A sum of squares for a compass model in a field on an infinite chain with bonds up to third neighbours

Each site has a spin ½ with Pauli matrices X, Y, Z, and a string is a product of these. H is the sum of h over all shifts of the site numbers. Enclose the ground-state energy per site, e₀, for
  (a) h = −X₁X₂ − Y₁Y₃ − 2Z₁Z₄ − 2X₁ − Z₁
  (b) h = −2Y₁Y₂ − X₁X₃ − 4Z₁Z₄ − X₁
  (c) h = −2Y₁Y₂ + X₁X₃ + Z₁Z₄ − 2Y₁

Bounds are rounded outwards (lower ones down, upper ones up). Unless stated otherwise, percentages come from the rounded numbers as printed.

(a) Giving each term its own lowest eigenvalue, e₀ ≥ −7. The aim is to write the energy as a constant plus squares A†A, whose means cannot be negative. H is unchanged by shifts. Average the ground state over them, and write ≃ between operators that then have equal means. In A†A, two strings with real coefficients leave a cross term only if they commute, and a relative factor i reverses that. Take
  A₁ = 10 − 4Z₁Z₄ − 2Y₂Y₄ − 2X₃X₄ − 5X₄ − 3Z₄
    A₁² = 158 − 80Z₁Z₄ − 40Y₂Y₄ − 40X₃X₄ − 100X₄ − 60Z₄ + 24Z₁ + 20X₃ ≃ 158 − 80Z₁Z₄ − 40Y₁Y₃ − 40X₁X₂ − 80X₁ − 36Z₁
Let W = A₁², and compare it with the energy term by term:
operator | coefficient in W | in 40h
X₁X₂ | −40 | −40
Y₁Y₃ | −40 | −40
Z₁Z₄ | −80 | −80
X₁ | −80 | −80
Z₁ | −36 | −40
1 | 158 | 0
So 40h ≃ W − 158 − 4Z₁. As ⟨W⟩ ≥ 0 and no string's mean exceeds 1 in size, e₀ ≥ (−158 − 4)/40 = −4.05.

For an upper bound, take the state (unnormalized, with Z = 1 on ↑), repeated every two sites:
  6|↑↑⟩ + 2|↑↓⟩ + 2|↓↑⟩ + |↓↓⟩ on sites 2 and 5, with ⟨X₂⟩ = ⟨X₅⟩ = 28/45, ⟨Y₂⟩ = ⟨Y₅⟩ = 0, ⟨Z₂⟩ = ⟨Z₅⟩ = 7/9, ⟨Z₂Z₅⟩ = 29/45
A term's mean is the product of its parts' means in the blocks. The terms of h and of its shift by 1 give e₀ ≤ [−(28/45)·(28/45) − 2·(7/9)·(7/9) − 2·(28/45) − 7/9 − (28/45)·(28/45) − 2·(29/45) − 2·(28/45) − 7/9]/2 = −7409/2025 ≤ −3.6587.

Hence −4.05 ≤ e₀ ≤ −3.6587, a gap of 11% of the trial energy's depth below the spectrum's mean (at 0). A ring of 12 sites gives −3.749 (uncertified).

(b) Term by term, e₀ ≥ −8. Average as before. Take
  A₁ = 9 − 7Z₁Z₄ − 2X₂X₄ − 2Y₃Y₄ − 2Y₄Y₅ − 2X₄
    A₁² = 146 − 126Z₁Z₄ − 36X₂X₄ − 36Y₃Y₄ − 36Y₄Y₅ − 36X₄ + 8X₂ + 8Y₃Y₅ ≃ 146 − 126Z₁Z₄ − 36X₁X₃ − 72Y₁Y₂ − 28X₁ + 8Y₁Y₃
  A₂ = 5Z₁ − 4Z₄ − 2iY₁ + 2iX₁Y₃
    A₂†A₂ = 49 − 40Z₁Z₄ − 20X₁ − 20Y₁Y₃
Let W = 5A₁² + 2A₂†A₂:
operator | in W | in 180h
Y₁Y₂ | 5·(−72) = −360 | −360
X₁X₃ | 5·(−36) = −180 | −180
Z₁Z₄ | 5·(−126) + 2·(−40) = −710 | −720
X₁ | 5·(−28) + 2·(−20) = −180 | −180
Y₁Y₃ | 5·8 + 2·(−20) = 0 | 0
1 | 5·146 + 2·49 = 828 | 0
So 180h ≃ W − 828 − 10Z₁Z₄. Thus e₀ ≥ (−828 − 10)/180 = −419/90 ≥ −4.6556.

For an upper bound, take the state, repeated every two sites:
  |↑↓⟩ + |↓↑⟩ + 7|↓↓⟩ on sites 2 and 5, with ⟨X₂⟩ = ⟨X₅⟩ = 14/51, ⟨Y₂⟩ = ⟨Y₅⟩ = 0, ⟨Z₂⟩ = ⟨Z₅⟩ = −49/51, ⟨Z₂Z₅⟩ = 47/51
The terms of h and of its shift by 1 give e₀ ≤ [−(14/51)·(14/51) − 4·(−49/51)·(−49/51) − 14/51 − (14/51)·(14/51) − 4·(47/51) − 14/51]/2 = −206/51 ≤ −4.0392.

Hence −4.6556 ≤ e₀ ≤ −4.0392, a gap of 15% of the trial energy's depth below the spectrum's mean (at 0). A ring of 12 sites gives −4.252. Of the unrounded lower bound's slack in that ring, in shares rounded to add up, the squares in turn hold 78%, 21%, and the leftover terms 1%.

(c) Term by term, e₀ ≥ −6. Average as before. Take
  A₁ = 5 + Z₁Z₄ + X₂X₄ − 2Y₃Y₄ − 3Y₄
    A₁² = 40 + 10Z₁Z₄ + 10X₂X₄ − 20Y₃Y₄ − 30Y₄ + 12Y₃ ≃ 40 + 10Z₁Z₄ + 10X₁X₃ − 20Y₁Y₂ − 18Y₁
Let W = A₁²:
operator | in W | in 10h
Y₁Y₂ | −20 | −20
X₁X₃ | 10 | 10
Z₁Z₄ | 10 | 10
Y₁ | −18 | −20
1 | 40 | 0
So 10h ≃ W − 40 − 2Y₁. Thus e₀ ≥ (−40 − 2)/10 = −21/5 = −4.2.

For an upper bound, take the state with Y₁ = Y₂ = 1, repeated every two sites. Only products of the fixed strings have nonzero means, so ⟨Y₁Y₂⟩ = ⟨Y₂Y₃⟩ = 1, ⟨X₁X₃⟩ = ⟨Z₁Z₄⟩ = ⟨X₂X₄⟩ = ⟨Z₂Z₅⟩ = 0. The terms of h and of its shift by 1 give e₀ ≤ [−2 − 2 − 2 − 2]/2 = −4.

Hence −4.2 ≤ e₀ ≤ −4, a gap of 5.0% of the trial energy's depth below the spectrum's mean (at 0). A ring of 12 sites gives −4.084.